Confining the equilibrium size of ¹Σ⁺ in two electrons on charges 3/2, 1 and 1 (line)

Two electrons move in the continuum around fixed point charges: X(1), X(2) and X(3) lie on a line in that order, with spacing R. In atomic units Ĥ = h₁ + h₂ + 1/r₁₂ + C/R, with h = −∇²/2 − (3/2)/r_X(1) − 1/r_X(2) − 1/r_X(3). Here C/R is the centres' exact repulsion, so C is 1/1 + (3/2)/1 + (3/2)/2 = 3.25. The point group is C∞v, of whose rotations about the z axis only multiples of 45° are used to sort the states. E(R) is the lowest level in ¹Σ⁺ (totally symmetric). Where is its minimum, with the shape held fixed?

Bounds are rounded outwards (lower ones down, upper ones up), and each chord's constant term comes from its rounded slope. Gaps and percentages come from the printed numbers, and the gaps are rounded up.

At each size, h is replaced by certified lower bounds on its levels, and 1/r₁₂ by the smaller (Q r₁₂ Q)⁻¹ on a set Q of orbital pairs. That is Bazley's lower bound on E, and it also gives a ρ below the next level. A normalized ψ of K correlated Gaussians gives the upper bound λ, with residual r = (Ĥ − λ)ψ. For a shift c that makes Ĥ + c positive, (Ĥ − E)(Ĥ − ρ)/(Ĥ + c) ≥ 0. This weighted form of Temple's inequality puts E within the gap μ(ρ + c)/(ρ − λ) of λ, for a certified μ ≥ ⟨r|(Ĥ + c)⁻¹|r⟩, rounded up far enough to cover the rounding of λ. An uncertified scan with a small basis locates the well and guides the choice of sizes. At R = 1.73, where ρ = −1.242 and c = 5.922:

K | λ | weighted gap
8 | −1.626 | 0.0536·4.68/0.384 ≤ 0.654
16 | −1.646 | 0.0151·4.68/0.404 ≤ 0.175
32 | −1.6522 | 0.00322·4.68/0.4102 ≤ 0.0368
64 | −1.65349 | 0.000383·4.68/0.41149 ≤ 0.00436
128 | −1.653630 | 3.30×10⁻⁵·4.68/0.411630 ≤ 0.000376
256 | −1.6536421 | 3.01×10⁻⁶·4.68/0.4116421 ≤ 0.0000343

The well's lowest upper bound is U = −1.6536421, at R = 1.73. Other sizes, each with its own c, can do with fewer Gaussians where they lie well above that:

R | Bazley | ρ | K | λ | weighted gap | best lower bound L | seconds
0.6 | −0.6696 | 0.864 | 8 | −0.593 | 0.0532·6.848/1.457 ≤ 0.251 | −0.6696 | 5.4
1.15 | −1.6043 | −0.840 | 64 | −1.56766 | 0.000311·4.934/0.72766 ≤ 0.00211 | −1.56977 | 7.7
1.48 | −1.6689 | −1.123 | 128 | −1.644258 | 3.20×10⁻⁵·4.682/0.521258 ≤ 0.000288 | −1.644546 | 13
1.62 | −1.6742 | −1.195 | 256 | −1.6522106 | 2.97×10⁻⁶·4.799/0.4572106 ≤ 0.0000312 | −1.6522418 | 35
1.68 | −1.6747 | −1.222 | 256 | −1.6533931 | 4.06×10⁻⁶·4.844/0.4313931 ≤ 0.0000456 | −1.6534387 | 32
1.703 | −1.6764 | −1.233 | 256 | −1.6535823 | 3.57×10⁻⁶·4.659/0.4205823 ≤ 0.0000396 | −1.6536219 | 38
1.73 | −1.6747 | −1.242 | 256 | −1.6536421 | 3.01×10⁻⁶·4.68/0.4116421 ≤ 0.0000343 | −1.6536764 | 30
1.75 | −1.6747 | −1.249 | 256 | −1.6535834 | 3.13×10⁻⁶·4.694/0.4045834 ≤ 0.0000364 | −1.6536198 | 35
1.772 | −1.6750 | −1.258 | 256 | −1.6534267 | 3.00×10⁻⁶·4.708/0.3954267 ≤ 0.0000358 | −1.6534625 | 36
1.83 | −1.6729 | −1.277 | 256 | −1.6526079 | 3.21×10⁻⁶·4.748/0.3756079 ≤ 0.0000406 | −1.6526485 | 34
1.95 | −1.6693 | −1.311 | 256 | −1.6494987 | 3.51×10⁻⁶·4.823/0.3384987 ≤ 0.0000501 | −1.6495488 | 30
2.23 | −1.6541 | −1.371 | 128 | −1.638524 | 3.63×10⁻⁵·4.772/0.267524 ≤ 0.000648 | −1.639172 | 9.4
2.8 | −1.6292 | −1.440 | 128 | −1.615736 | 3.26×10⁻⁵·5/0.175736 ≤ 0.000928 | −1.616664 | 13
3.8 | −1.5987 | −1.487 | 32 | −1.5917 | 0.00218·5.258/0.1047 ≤ 0.1095 | −1.5987 | 5.4
4.75 | −1.5895 | −1.518 | 32 | −1.5846 | 0.00170·5.398/0.0666 ≤ 0.1378 | −1.5895 | 4.1
5.1 | −1.5869 | −1.525 | 256 | −1.584844 | 1.23×10⁻⁶·5.438/0.059844 ≤ 0.000112 | −1.584956 | 24
5.4 | −1.5867 | −1.532 | 16 | −1.5814 | 0.00543·5.467/0.0494 ≤ 0.6010 | −1.5867 | 3.8
7.5 | −1.5943 | −1.562 | 8 | −1.5866 | 0.00989·5.605/0.0246 ≤ 2.2534 | −1.5943 | 3.7

Scaling lengths by R turns R²Ĥ into a kinetic energy plus R times a fixed potential, so R²E is concave and lies above its chords. Between sizes a and b, R²(E − U) is therefore at least its own chord less |U|(R − a)(b − R). Give each size with L > U the reach w = R√((L − U)/|U|), rounded down. By Cauchy–Schwarz, E stays above U between two sizes whose reaches add up to more than the step between them:

R | L − U | w | w + next w, against the step
0.6 | 0.9840421 | 0.462 | 0.72 > 0.55
1.15 | 0.0838721 | 0.258 | 0.367 > 0.33
1.48 | 0.0090961 | 0.109 | 0.1561 > 0.14
1.62 | 0.0014003 | 0.0471 | 0.0657 > 0.06
1.68 | 0.0002034 | 0.0186 | 0.02455 > 0.023
1.703 | 0.0000202 | 0.00595 | —
1.73 | −0.0000343 | no reach | —
1.75 | 0.0000223 | 0.00642 | 0.02482 > 0.022
1.772 | 0.0001796 | 0.0184 | 0.0632 > 0.058
1.83 | 0.0009936 | 0.0448 | 0.1418 > 0.12
1.95 | 0.0040933 | 0.097 | 0.305 > 0.28
2.23 | 0.0144701 | 0.208 | 0.626 > 0.57
2.8 | 0.0369781 | 0.418 | 1.11 > 1
3.8 | 0.0549421 | 0.692 | 1.627 > 0.95
4.75 | 0.0641421 | 0.935 | 1.965 > 0.35
5.1 | 0.0686861 | 1.03 | 2.11 > 0.3
5.4 | 0.0669421 | 1.08 | 2.5 > 2.1
7.5 | 0.0593421 | 1.42 | —

For small R, uniting the centres and dropping the electrons' repulsion (1s², charge 7/2) gives E ≥ −12.25 + 3.25/R, which is at least −1.42 up to R = 0.3. Its reach there is 0.112, and 0.574 > 0.3 joins it to R = 0.6. Over R ≤ 7.5, then, E is lowest between R = 1.703 and 1.75 (±1.4%), which proves a local minimum. The chords there, rounded down to R²E ≥ 4.8821726 − 5.6829253R and 4.9915116 − 5.7461270R, keep E above −1.653754 and −1.653707, so that minimum is in [−1.653754, −1.6536421]. E is at least −1.584956 at R = 5.1 and down to −1.5866 or less at 7.5, so a barrier separates the well from the latter size. Scaling a trial function of kinetic energy T from its own size a gives E(R) ≤ T(a/R)² + (λ − T)(a/R). That is weakest between R = 5.4 and 7.5, where T = 1.5980 and 1.6192, and keeps E below −1.540 all the way. So the barrier is between 0.0686861 and 0.113754 high. The minimum is between 0.0286421 and 0.028754 below separated centres with one 1s electron on a charge 3/2 and one 1s electron on a charge 1 (−9/8 − 1/2 = −1.625), a depth known to ±0.19%. Other ways of breaking up, or of changing shape, may lie lower. Bazley's bounds alone first exceed U at R = 1.15 and 2.8, going outwards.